One qubit and one mode with anisotropic coupling

With Pauli matrices X, Y, Z and an untruncated oscillator a, in units of a's quantum,
H = Z + a†a + [(0.5X + 0.25iY)a† + h.c.].
Bound the ground energy E from below, by sums of squares and by constraints on the ground state's moments.

Bounds are rounded outwards (lower ones down, upper ones up). Gaps and percentages come from the printed numbers, unless stated otherwise.

H is real and commutes with Z(−1)^(a†a). A Ritz state with up to 6 quanta gives E ≤ −1.18068543, which is S ≈ 0.181 below the uncoupled level at −1.000. Dropping the square A†A with A = 0.5X + 0.25iY + a leaves −0.3125 + 1.25Z, so E ≥ −1.5625, a gap of 2.1 S.

Any other squares A†A may be dropped too, if what remains acts on the qubit alone. Letting A combine a, a† and qubit operators of the same symmetry gives −1.1964, closing 96% of that gap. Further terms in A, the best pair first:
Za and Za†: −1.18089, 99.9% closed.

Rounded, such a certificate is H = R + Σ Qᵢⱼvᵢ†vⱼ, with Q positive semidefinite and given by its lower triangle:
v = (X, iY, a, a†, Za, Za†),
Q = [0.561; −0.531, 0.561; 0.123, −0.002, 0.468; 0.127, −0.127, 0, 0.032; −0.002, 0.123, 0.031, 0, 0.468; −0.127, 0.127, 0, −0.031, 0, 0.032].
Expanding reproduces H's terms with oscillators, here up to adjoints:
Xa: 0.123 + 0.127 + 0.123 + 0.127 = 0.5
iYa: 0.002 − 0.127 + 0.002 − 0.127 = −0.25
a†a: 0.468 + 0.032 + 0.468 + 0.032 = 1
Za†a: 2·0.031 − 2·0.031 = 0
What remains is R = −1.186, so E ≥ −1.186. This short version closes 99% of the first gap.

Allowing every A that is linear in the oscillator is the same as minimizing ⟨H⟩ over moments of degree 2 with all ⟨A†A⟩ ≥ 0, and gives −1.18089. An eigenstate also has ⟨[H, O]⟩ = 0, which that optimum violates. For example, with shares from unrounded bounds:
[H, Xa] = −0.5 + 0.25Z − Xa + 2iYa − 0.5(Za² − Za†a) has the mean 0.0038. Imposed alone, it closes 2.4% of what is left.
[H, iYa] = 0.25 − 0.5Z + 2Xa − iYa − Za² − Za†a has the mean 0.0038. Imposed alone, it closes 1.6% of what is left.
A ground state has ⟨O†[H, O]⟩ ≥ 0 as well, since O cannot lower its energy. One case limits the fourth moment:
O = a²: ⟨Xa†²a + 0.5iYa†²a + 2a†²a²⟩ ≤ 0.

In the table O runs over the products whose commutator fits the degree, and ⟨Oᵢ†[H, Oⱼ]⟩ is a positive matrix.
constraints | moments | lower bound | gap/S | time
degree 2: squares | 7 | −1.18089 | 0.0011 | 10 ms
and [H, O] | 7 | −1.18080 | 6.3e-4 | 10 ms
and O†[H, O] | 7 | −1.18080 | 6.3e-4 | 20 ms
degree 4: squares alone | 17 | −1.18089 | 0.0011 | 30 ms
and O†[H, O] for O = a² | 17 | −1.18068564 | 1.2e-6 | 20 ms
and [H, O] | 17 | −1.18068556 | 7.2e-7 | 20 ms
and O†[H, O] | 17 | −1.18068544* | 5.5e-8 | 30 ms
*Proved, but the solver was too inaccurate to tell whether these constraints give more.
Squares of degree 4 alone gain nothing, as their quartic terms cannot cancel. The solver's residuals are bounded with the ground state's ‖aᵏψ‖ ≤ 0.75ᵏ, which follows from taking those powers for O. Maximizing ⟨H⟩ under the last row's constraints gives E ≤ −1.1806854 with no trial state.

With ⟨H⟩ held below the Ritz bound, the sixth row encloses these moments of the equal mixture of ground states:
moment | first row's optimum (uncertified) | proved
⟨Z⟩ | −0.890 | [−0.8903, −0.8902]
⟨Xa⟩ | −0.244 | [−0.2430, −0.2429]
⟨iYa⟩ | 0.213 | [0.2132, 0.2133]
⟨a²⟩ | 0.069 | [0.0681, 0.0682]
⟨a†a⟩ | 0.060 | [0.0591, 0.0592]